Gap of an XYZ ferromagnet at its factorizing field on the honeycomb lattice with a site on every edge

Spins ½ sit on the honeycomb lattice with a site on every edge (each corner site has 3 neighbours; each edge site has 2 neighbours). H sums a term h over the bonds: P + Q, where P projects on 2|↑↑⟩ − 3|↓↓⟩ and Q on the singlet. Bound the least nonzero level Δ in the limit of large tori.

All bounds are rounded outwards (lower ones down, upper ones up). The percentage width comes from the printed bounds.

In Pauli matrices, h = 1/2 − (25/52)XX′ − (1/52)YY′ − (5/52)(Z + Z′). The two uniform products of |↑⟩ ± (√6/3)|↓⟩ have zero energy, and overlap by 1/5 per site. This H also governs the second moments of a random circuit of Haar gates on sites of dimension 5.

Upper bounds. Call one ground state's spin 0 and the orthogonal spin 1. Then h gives 01 the energy 25/26 and 11 the energy 1/13, with amplitude −1/26 for 01 ↔ 10 and −√6/13 for 01 ↔ 11. Waves of a few flips become orthogonal to both ground states on large tori. One flip spread evenly over all sites costs 12/5 × 12/13 = 144/65. The normalized uniform waves of one flip on corner sites, one flip on edge sites and two on bonds have the matrix [[75/26,−√6/26,−3√2/13], [−√6/26,25/13,−2√3/13], [−3√2/13,−2√3/13,77/26]], whose lowest level gives Δ ≤ 1.83. The best one-flip Bloch wave found gives Δ ≤ 1.92. Bloch waves of all configurations within 1, 2 moves of one flip (11, 29 per cell, 0.04 s) give 1.83, 1.82, and 88.9% of the best one's weight is on single flips. Allowing up to 5 moves gains nothing in the first 3 digits.

Lower bounds come from H² ≥ γH. In H², products of disjoint bonds are ≥ 0, and adjacent ones obey {h,h′} ≥ −c(h + h′), with c set by the worse parity sector of three spins:
on ↑↑↑, ↓↓↑, ↓↑↓, ↑↓↓: h + h′ = [[16,−12,0,−12], [−12,31,−13,0], [0,−13,26,−13], [−12,0,−13,31]]/26, {h,h′} = [[128,−252,312,−252], [−252,468,−403,313], [312,−403,338,−403], [−252,313,−403,468]]/676, c = 5/26
Also h² = h. So each bond is left with γ = 1 − 3 × 5/26, and Δ ≥ 11/26.

Knabe's argument squares the star of bonds at each site, which counts each adjacent pair once and each h² twice. The star of 3 at corner sites has gap (39 − √269)/26 ≥ 0.869 and the star of 2 at edge sites has gap 21/26. Then each bond is left with γ = 0.869 + 21/26 − 1, and Δ ≥ 0.676.

A semidefinite program instead splits H² − γH, sharing out its nearby products and each P and Q among clusters so that every cluster's operator is ≥ 0:
clusters added | shapes so far | unknown weights | Δ ≥ | seconds
three connected sites | 2 | 4 | 0.423 | 0.01
a site with its neighbours and all their mutual bonds | 3 | 7 | 0.676 | 0.03
all connected sets of 4 | 4 | 16 | 0.682 | 0.05
all connected sets of 5 | 7 | 42 | 0.701 | 0.1
Without the products of disjoint bonds, the last row would give 0.691.

So 0.701 ≤ Δ ≤ 1.82, a width of 61% of the upper bound.